Ising network of seven spins with a staggered mode

With Pauli matrices X, Y, Z, and no cut-off on the quanta, whose energy is the unit,
H = h + a†a + gV(a + a†), g = 0.2,
h = 0.25(X₁ + X₂ + X₃ + X₄ + X₅ + X₆ + X₇) + 0.5(Z₁Z₂ + Z₂Z₃ + Z₂Z₇ + Z₃Z₄ + Z₃Z₅ + Z₃Z₆ + Z₄Z₅ + Z₄Z₆),
V = Z₁ − Z₂ + Z₃ − Z₄ − Z₅ − Z₆ + Z₇.
Enclose the lowest energy E.

Bounds are rounded outwards (lower ones down, upper ones up). Gaps come from the printed numbers.

h has the lowest level −3.310. With |A|² = A†A, dropping |a + gV|² leaves h − 0.04V² ≥ −4.418, where
V² = 7 − 2(Z₁Z₂ − Z₁Z₃ + Z₁Z₄ + Z₁Z₅ + Z₁Z₆ − Z₁Z₇ + Z₂Z₃ − Z₂Z₄ − Z₂Z₅ − Z₂Z₆ + Z₂Z₇ + Z₃Z₄ + Z₃Z₅ + Z₃Z₆ − Z₃Z₇ − Z₄Z₅ − Z₄Z₆ + Z₄Z₇ − Z₅Z₆ + Z₅Z₇ + Z₆Z₇).
The bound ignores the commutators
C = [h, V] = −0.5i(Y₁ − Y₂ + Y₃ − Y₄ − Y₅ − Y₆ + Y₇),
D = [V, C] = −X₁ − X₂ − X₃ − X₄ − X₅ − X₆ − X₇,
C†C = 1.75 − 0.5(Y₁Y₂ − Y₁Y₃ + Y₁Y₄ + Y₁Y₅ + Y₁Y₆ − Y₁Y₇ + Y₂Y₃ − Y₂Y₄ − Y₂Y₅ − Y₂Y₆ + Y₂Y₇ + Y₃Y₄ + Y₃Y₅ + Y₃Y₆ − Y₃Y₇ − Y₄Y₅ − Y₄Y₆ + Y₄Y₇ − Y₅Y₆ + Y₅Y₇ + Y₆Y₇).

Eigenstates have ⟨[H, Va]⟩ = ⟨(C − V)a − gV²⟩ = 0. Adding cg times this and its adjoint turns the square into |a + g(1 − c)V − gcC|², and leaves h − g²[(1 + c²)V² − c(1 − c)D + c²C†C]. Its lowest level, a lower bound on E for any c, is at least −4.417 at c = 0.01, −4.417 at 0.02, −4.416 at 0.03, −4.417 at 0.05 and −4.424 at 0.1 (near the best of eleven values tried, 40 ms in all). For c = 0.03 the operator is
h − 0.040036V² + 0.001164D − 0.000036C†C = −0.280315 + 0.248836(X₁ + X₂ + X₃ + X₄ + X₅ + X₆ + X₇) + 0.000018(Y₁Y₂ − Y₁Y₃ + Y₁Y₄ + Y₁Y₅ + Y₁Y₆ − Y₁Y₇ + Y₂Y₃ − Y₂Y₄ − Y₂Y₅ − Y₂Y₆ + Y₂Y₇ + Y₃Y₄ + Y₃Y₅ + Y₃Y₆ − Y₃Y₇ − Y₄Y₅ − Y₄Y₆ + Y₄Y₇ − Y₅Y₆ + Y₅Y₇ + Y₆Y₇) + 0.580072(Z₁Z₂ + Z₂Z₃ + Z₂Z₇ + Z₃Z₄ + Z₃Z₅ + Z₃Z₆) − 0.080072(Z₁Z₃ − Z₁Z₄ − Z₁Z₅ − Z₁Z₆ + Z₁Z₇ + Z₂Z₄ + Z₂Z₅ + Z₂Z₆ + Z₃Z₇ − Z₄Z₇ + Z₅Z₆ − Z₅Z₇ − Z₆Z₇) + 0.419928(Z₄Z₅ + Z₄Z₆).

The adiabatic bound works with the coordinate q = (a + a†)/2 instead. The zero-point energy of an oscillator of frequency κ gives a†a ≥ (1 − κ²)q² − (1 − κ)/2, and what is left can be minimized at each q. The lowest level of h + 0.4qV is concave in q, so it lies above its chords, and its slope is at most 2.8 in size. At q = 0, ±0.2, …, ±1.6 it is at least −3.31, −3.693, −4.088, −4.494, −4.912, −5.347, −5.805, −6.286, −6.788. With κ = 0.15 the worst piece is −2.919 − 2.405q + 0.9775q² − 0.425, at q ≈ 1.230, so E ≥ −4.824. A finer and wider grid gives −4.822 at κ = 0.15, and a coherent state at q = 1.15 gives E ≤ −4.365.

Ritz gives −3.909 with 1 quantum, −4.169 with 2, −4.354 with 4 and −4.39408 with 8. From below, E ≥ x if every 128×128 pivot Fₙ = h + n − x − (n + 1)g²VFₙ₊₁⁻¹V is positive, where a completed square shows Fₙ ≥ n/2 for large n. With that and Ritz at 22 quanta, E is in [−4.3943575, −4.3943574] (0.2 s). Relative to the shift from h's level (≈ 1.08) the gaps are 2.2% (square), 2.0% (commutator) and 40% (adiabatic).

uncertified means | h | V² | D | C†C
lowest level at c = 0 | −3.02 | 34.97 | 2.49 | 1.72
at c = 0.03 | −3.02 | 35.00 | 2.48 | 1.72
Ritz state, with ⟨a†a⟩ ≈ 1.4 | −3.00 | 35.07 | 2.37 | 1.81

As g varies, with the lower bounds on the left:
g | square | commutator (c) | adiabatic (κ) | E | coherent state
0.05 | −3.369 | −3.369 (0.05) | −3.564 (0.75) | [−3.368, −3.367] | −3.363
0.1 | −3.552 | −3.552 (0.05) | −3.872 (0.55) | [−3.546, −3.545] | −3.540
0.15 | −3.878 | −3.877 (0.03) | −4.263 (0.35) | [−3.866, −3.865] | −3.853
0.2 | −4.418 | −4.416 (0.03) | −4.822 (0.15) | [−4.395, −4.394] | −4.365
0.3 | −6.581 | −6.581 (0.01) | −7.042 (0.05) | [−6.564, −6.563] | −6.554
0.4 | −9.938 | −9.937 (0.01) | −10.419 (0.05) | [−9.927, −9.926] | −9.924